A two-electron GaAs quantum dot in a magnetic field

Two electrons move in a continuous plane with ħω₀ = 3 meV of parabolic confinement and a perpendicular field of 6 T. GaAs is modelled by one band with m* = 0.067, dielectric constant 12.4 and |g*| = 0.44, taking 1 hartree = 27211.4 meV and μ_B = 0.057884 meV/T as exact. Is the ground state a singlet or a triplet?

Bounds on ε, on energies and on the fields at which levels change order are rounded outwards (lower ones down, upper ones up). Percentages come from the printed bounds.

In meV, ½ħω_c = 0.057884 × 6/0.067 = 5.18364, ħω = √(3² + 5.18364²) = 5.98917, and the effective hartree is 27211.4 × 0.067/12.4² = 11.8572. So the relative motion is p² + r²/4 + λ/r with λ = √(11.8572/5.98917) = 1.40704. If λ/r raises its lowest level of angular momentum m by ε, the energy is 5.98917(2 + m + ε) − 5.18364m, less 0.44 × 0.057884 × 6 = 0.15281 for the triplets of odd m. Only m ≥ 0 can win.

In the free state, Bazley gives ε ≥ min(λ/⟨r⟩, 2), and first order ε ≤ λ⟨r⟩/(2m + 1). The tangent 1/r ≥ 3/2a − r²/2a³ leaves an oscillator.
m | ⟨r⟩ | Bazley | a | tangent | first order
0 | √(π/2) | 1.122 | 1.7 | 1.2415 + 1(√0.4272 − 1), so 0.895 | 1.764
1 | (3/2)√(π/2) | 0.748 | 2.2 | 0.9593 + 2(√0.7357 − 1), so 0.674 | 0.882
2 | (15/8)√(π/2) | 0.598 | 2.6 | 0.8118 + 3(√0.8399 − 1), so 0.561 | 0.662
3 | (35/16)√(π/2) | 0.513 | 2.9 | 0.7278 + 4(√0.8846 − 1), so 0.489 | 0.552

Now let f be that state times n powers of r. Rayleigh–Ritz gives upper bounds, and the inner projection λ/r ≥ λ|g⟩⟨g|r|g⟩⁻¹⟨g|, on the functions g = (free Hamiltonian − energy)f, gives lower ones.
m | at λ = 0 | simple bounds | n = 8
0 | 11.978 | [18.698, 22.544] | [19.84994, 19.84995]
1 | 12.631 | [17.110, 17.914] | [17.56571, 17.56572]
2 | 13.589 | [17.170, 17.555] | [17.42521, 17.42522]
3 | 14.242 | [17.314, 17.549] | [17.47934, 17.47935]
The tangent at a = 3.2 puts m = 4 above 17.683 even with the Zeeman term, and rises by about 0.54 for each further m. So the ground state is the m = 2 singlet, with the m = 3 triplet 0.05412 to 0.05414 meV higher. Of the listed m, the simple bounds would leave m = 1, 2 and 3 open.

The first five m have these energies at other fields, where a higher m may lie lower.
B (T) | ħω | λ | m = 0 | m = 1 | m = 2 | m = 3 | m = 4
0 | √(9 + 0²) = 3.000 | 1.988 | [11.138, 11.139] | [12.406, 12.407] | [14.681, 14.682] | [17.273, 17.274] | [20.006, 20.007]
1.5 | √(9 + 1.296²) = 3.268 | 1.905 | [11.956, 11.957] | [12.037, 12.038] | [13.283, 13.284] | [14.789, 14.790] | [16.519, 16.520]
3 | √(9 + 2.592²) = 3.965 | 1.729 | [14.039, 14.040] | [13.184, 13.185] | [13.773, 13.774] | [14.593, 14.594] | [15.731, 15.732]
9 | √(9 + 7.775²) = 8.334 | 1.193 | [26.279, 26.280] | [22.875, 22.876] | [22.331, 22.332] | [21.944, 21.945] | [22.271, 22.272]
12 | √(9 + 10.3673²) = 10.7926 | 1.048 | [32.800, 32.801] | [28.437, 28.438] | [27.626, 27.627] | [26.922, 26.923] | [27.125, 27.126]
18 | √(9 + 15.5509254²) = 15.8376539 | 0.8653 | [45.728, 45.729] | [39.729, 39.730] | [38.561, 38.562] | [37.380, 37.381] | [37.480, 37.481]

These selected pairs of levels provably change order:
m | n | between (T) | width/upper end | time
0 and 1 | 2 | 1.56 and 1.67 | 6.6% | 0.27 s
0 and 1 | 3 | 1.61739 and 1.61807 | 0.042% | 0.25 s
0 and 1 | 4 | 1.61754 and 1.61757 | 0.0019% | 0.22 s
0 and 1 | 6 | 1.61754 and 1.61755 | 0.00062% | 0.24 s
1 and 3 | 8 | 5.76120 and 5.76121 | 0.00017% | 0.26 s
1 and 2 | 8 | 5.23950 and 5.23951 | 0.00019% | 0.27 s